Sharing the kinetic energy among the terms of a Coulomb-plus-logarithmic potential for strangeonium

In the continuum in three dimensions, H = −2∇² + V(r), in GeV and GeV⁻¹, for two quarks of mass 0.5, with V(r) = −0.3/r + 0.6 ln r. Bound the lowest level E for ℓ = 0, ℓ = 1 and ℓ = 3 by splitting H into two one-term problems. Errors, in brackets, are relative to the kinetic energy.

Bounds are rounded outwards (lower ones down, upper ones up), and the scaled levels ε are rounded down. Errors come from the printed numbers.

Give each term a share x of T = −2∇². The lowest level of a sum is at least the sum of the lowest levels, which by scaling are 0.045ε/x for −0.3/r and 0.6[ε − ½ ln(0.3/x)] for 0.6 ln r. Each ε is the level for coefficients of unit size. It depends on λ, where the centrifugal term is (λ² − ¼)/r². For −1/r, ε = −1/(1 + 2λ)². Validated node counts bound ε from below in the other cases. The best shares make ⟨T⟩ equal in the pieces' own ground states. Next, λ²/r² can have its own shares y, so that a piece's kinetic part is proportional to x(−d²/dr² − 1/(4r²)) + yλ²/r², and its own λ is λ√(y/x). The best y make the pieces agree on ⟨1/r²⟩ too. Moments are uncertified, as is a piece's slack, which is its energy in the true state minus its lowest level. Errors are measured from the middle of the true level's interval.

For ℓ = 0, λ = 0.5, and the true level has 0.868446 < E < 0.868447, ⟨T⟩ ≈ 0.363 and ⟨1/r²⟩ ≈ 0.306. With ε = −0.25 and 1.04433, equal shares give −0.0225 + 0.7798, or E ≥ 0.757 (31%), and ⟨T⟩ ≈ 0.0450 and 0.600. Shares 0.176 and 0.824 give −0.06392 + 0.92971, or E ≥ 0.8657 (0.76%), with ⟨T⟩ ≈ 0.363 and 0.364, and ⟨1/r²⟩ ≈ 0.363 and 0.296. With both kinds of share:
term | x | y | own λ | ε | level | ⟨1/r²⟩ | share of slack
−0.3/r | 0.13 | 0.235 | 0.67225 | −0.181928 | −0.062975 | 0.307 | 86%
0.6 ln r | 0.87 | 0.765 | 0.46886 | 1.01869 | 0.930627 | 0.307 | 14%
This sums to E ≥ 0.86765 (0.22%), so y removes 71% of the error. The radial function exp(−½(r/b)²) has ⟨H⟩ ≈ 3/b² − 0.338514/b + 0.010947 + 0.6 ln b. At b = 2.89 that is 0.3592 − 0.1171 + 0.6477, so E ≤ 0.890 (5.9%). The radial function exp(−½(r/b)^1.4) has ⟨H⟩ ≈ 1.43226/b² − 0.248648/b + 0.219008 + 0.6 ln b. At b = 1.99 that is 0.361673 − 0.124949 + 0.631889, so E ≤ 0.86862 (0.048%).

For ℓ = 1, λ = 1.5, and the true level has 1.2871220 < E < 1.2871221, ⟨T⟩ ≈ 0.330 and ⟨1/r²⟩ ≈ 0.0500. With ε = −0.0625 and 1.64114, equal shares give −0.0056 + 1.1379, or E ≥ 1.132 (47%), and ⟨T⟩ ≈ 0.0112 and 0.600. Shares 0.0923 and 0.9077 give −0.030471 + 1.316823, or E ≥ 1.28635 (0.23%), with ⟨T⟩ ≈ 0.330 and 0.331, and ⟨1/r²⟩ ≈ 0.0550 and 0.0496. With both kinds of share:
term | x | y | own λ | ε | level | ⟨1/r²⟩
−0.3/r | 0.055 | 0.108 | 2.1019 | −0.036927 | −0.0302130 | 0.0502
0.6 ln r | 0.945 | 0.892 | 1.4573 | 1.62173 | 1.3172587 | 0.0500
This sums to E ≥ 1.287045 (0.023%), so y removes 90% of the error. The radial function r exp(−½(r/b)^1.4) has ⟨H⟩ ≈ 1.9606056/b² − 0.1467314/b + 0.4827779 + 0.6 ln b. At b = 2.44 that is 0.3293143 − 0.0601358 + 1.0179767, so E ≤ 1.287156 (0.010%).

For ℓ = 3, λ = 3.5, and the true level has 1.7024812 < E < 1.7024813, ⟨T⟩ ≈ 0.315 and ⟨1/r²⟩ ≈ 0.0107. With ε = −0.015625 and 2.28414, equal shares give −0.0014 + 1.5237, or E ≥ 1.522 (57%), and ⟨T⟩ ≈ 0.00281 and 0.600. Shares 0.0473 and 0.9527 give −0.014865 + 1.717139, or E ≥ 1.70227 (0.067%), with ⟨T⟩ ≈ 0.314 and 0.315, and ⟨1/r²⟩ ≈ 0.0112 and 0.0107. With both kinds of share:
term | x | y | own λ | ε | level | ⟨1/r²⟩
−0.3/r | 0.026 | 0.0512 | 4.9115 | −0.00853691 | −0.0147754 | 0.0107
0.6 ln r | 0.974 | 0.9488 | 3.4544 | 2.27326 | 1.7172446 | 0.0107
This sums to E ≥ 1.702469 (0.0039%), so y removes 94% of the error. The radial function r³ exp(−½(r/b)^1.4) has ⟨H⟩ ≈ 2.7846597/b² − 0.0879194/b + 0.7632698 + 0.6 ln b. At b = 2.97 that is 0.3156888 − 0.0296025 + 1.4164070, so E ≤ 1.702494 (0.0040%).